Bounds on the spin states of a dimer of σ-, π- and δ-bonded ions with nine electrons

The cluster has eight orbitals and nine electrons, with model parameters in eV:
- ion A: orbitals σ, π, π′ and δ at ε = 0, with π, π′ and δ raised by 0.5; U = 5, J = 0.8
- ion B: orbitals σ, π, π′ and δ at ε = −0.5, with π, π′ and δ raised by 0.5; U = 5, J = 0.8
Each atom has Σ εᵢnᵢ + U Σ nᵢ↑nᵢ↓, plus Kanamori's (U − 5J/2)nᵢnⱼ − 2J Sᵢ·Sⱼ + J(c†ᵢ↑c†ᵢ↓cⱼ↓cⱼ↑ + h.c.) for each pair of its orbitals. The hopping −t Σσ (c†ᵢσ cⱼσ + h.c.) has t = 2.8 for A(σ)–B(σ); t = 1.4 for A(π)–B(π) and A(π′)–B(π′); t = 0.35 for A(δ)–B(δ).

E(S) is this finite model's lowest energy with total spin S, measured from 46.9 eV, the rounded minimum without hopping. Which spin is lowest, and how much of the Hilbert space does a proof need?

Bounds are rounded outwards (lower ones down, upper ones up). Unless stated otherwise, differences and percentages come from the printed numbers.

Write n(s) for an atom with n electrons and spin s. The atomic multiplets used below are
- A: 3(3/2) at 8.8 and 9.3; 4(2) at 17.1; 4(1) at 20.3 and 21.9; 5(3/2) at 32.3 and 32.8; 5(1/2) at 35.2
- B: 4(2) at 15.1; 4(1) at 18.157, 18.3, 19.9 and 20.043; 5(3/2) at 29.8 and 30.3; 5(1/2) at 32.7; 6(1) at 47.6 and 48.1

Sort the states of spin S into classes by the multiplet on each atom. If a state's parts have lengths xₖ, then ⟨H⟩ ≥ Σ fₖxₖ² − 2Σ τₖₗxₖxₗ, where fₖ is class k's atomic energy and τₖₗ, for l < k, is the norm of the hopping between two classes. So this comparison matrix's lowest eigenvalue bounds E(S) from below. H also conserves the parity of the electron count in each of {A(σ), B(σ)}, {A(π), B(π)}, {A(π′), B(π′)} and {A(δ), B(δ)}, so each parity sector can have its own matrix, and E(S) is at least the least of their bounds. Numerically a lowest state lies in (even, even, even, odd) for S = 1/2 and (odd, even, even, even) for S = 7/2. There the matrix has 112 classes for S = 1/2 and two classes for S = 7/2, of which the table lists the main ones.

class | A B | f | τ to earlier rows, S = 1/2 | τ to earlier rows, S = 7/2 | x² at the bound, S = 1/2 | true weight
1 | 4(2) 5(3/2) | 0 | no such state | – | – | –
2 | 4(2) 5(3/2) | 0.5 | – | no such state | 0.042 | 0.318
3 | 5(3/2) 4(2) | 0.5 | no such state | 2.80 to 1 | – | –
4 | 5(3/2) 4(2) | 1 | 0.0875 to 2 | no such state | 0.035 | 0.096
5 | 5(3/2) 4(1) | 3.557 | 1.52 to 2 | no such state | 0.016 | 0.033
6 | 4(1) 5(3/2) | 3.7 | 1.60 to 4, 0.392 to 5 | no such state | 0.047 | 0.037
7 | 5(3/2) 4(1) | 4.2 | 1.60 to 2, 0.360 to 6 | no such state | 0.043 | 0.065
8 | 5(3/2) 4(1) | 5.443 | 2.74 to 2, 0.707 to 6 | no such state | 0.023 | 0.063
9 | 5(3/2) 4(1) | 5.8 | 1.57 to 2, 0.335 to 6 | no such state | 0.022 | 0.031
10 | 4(1) 5(1/2) | 6.1 | 1.11 to 5, 1.64 to 7, 2.00 to 8, 1.20 to 9 | no such state | 0.060 | 0.044
11 | 5(1/2) 4(1) | 6.6 | 1.64 to 6, 0.686 to 10 | no such state | 0.053 | 0.019
12 | 4(1) 5(1/2) | 7.7 | 1.64 to 7, 0.825 to 9, 0.498 to 11 | no such state | 0.025 | 0.004
13 | 3(3/2) 6(1) | 8.8 + 48.1 − 46.9 = 10 | 2.21 to 2, 0.474 to 6, 1.70 to 10, 1.17 to 12 | no such state | 0.014 | 0.026
14 | 3(3/2) 6(1) | 9.3 + 47.6 − 46.9 = 10 | 3.13 to 2, 0.808 to 6, 2.29 to 10 | no such state | 0.014 | 0.036
the rest | … | … | … | … | 0.606 | 0.228

With their entries unrounded, the whole matrices' lowest eigenvalues are at least −8.350 and −2.562. Next, keep all states below a cut in f. Alone they give an upper bound. Keeping their coupling to the rest, whose own block is replaced by floors from its comparison matrix, gives a lower bound. For S = 1/2 the cuts keep 5, 8, 212, 1302 and 2068 of 2352 states. The last row is a verified diagonalization, and the others took 66 s in all.

method | E(1/2) | E(3/2) | E(5/2) | E(7/2)
classes by charge alone | ≥ −8.900 | ≥ −7.592 | ≥ −5.597 | ≥ −2.562
classes by multiplet | ≥ −9.201 | ≥ −8.475 | ≥ −5.121 | ≥ −2.562
classes by multiplet and parity | ≥ −8.350 | ≥ −7.615 | ≥ −4.666 | ≥ −2.562
cut at 1 eV | [−8.350, −0.493] | [−7.615, −1.172] | [−4.666, −1.864] | [−2.562, −2.561]
cut at 3 eV | [−8.350, −0.493] | [−7.615, −1.172] | [−4.372, −1.864] | [−2.562, −2.561]
cut at 6 eV | [−8.350, −2.476] | [−6.263, −2.659] | [−3.159, −2.706] | [−2.562, −2.561]
cut at 10 eV | [−5.299, −3.003] | [−4.425, −3.090] | [−3.159, −2.966] | [−2.562, −2.561]
cut at 16 eV | [−4.200, −3.962] | [−3.744, −3.673] | [−3.159, −3.158] | [−2.562, −2.561]
all states | [−4.1466, −4.1465] | [−3.7438, −3.7437] | [−3.1584, −3.1583] | [−2.5612, −2.5611]

For S = 1/2 the multiplet bound in the sector shown misses the last row's upper end by 4.2035 eV, or 101% of |E(1/2)|, which measures the gain from hopping. Making the true state's couplings between classes all negative accounts for 26% of the unrounded slack; that part is interference around loops of classes. Finer classes needn't help: for S = 1/2 and 3/2, splitting the charge classes by multiplet lowers the bound. The ground state is a doublet, and the quartet is 402.7 to 402.9 meV higher. Given its upper bound, the rows down to the cut at 16 eV already exclude the other spins shown. Successive intervals from S = 1/2 are in the ratio 1 : 1.45 : 1.48, where a Heisenberg coupling gives 1 : 5/3 : 7/3 and pure double exchange gives equal ones.

With every hopping scaled, the bound by multiplet and parity and a numerical eigenvector give these brackets.

factor | E(1/2) | E(3/2) | E(5/2) | E(7/2) | width/|E(1/2)|
0.25 | [−0.308, −0.280] | [−0.403, −0.358] | [−0.470, −0.433] | [−0.49331, −0.49330] | 10%
0.5 | [−1.508, −1.035] | [−1.688, −1.159] | [−1.507, −1.205] | [−1.17215, −1.17214] | 46%
1.5 | [−16.565, −8.845] | [−14.565, −7.819] | [−8.462, −6.051] | [−3.95744, −3.95743] | 87%
2 | [−25.006, −14.030] | [−21.677, −12.285] | [−12.638, −9.359] | [−5.35558, −5.35557] | 78%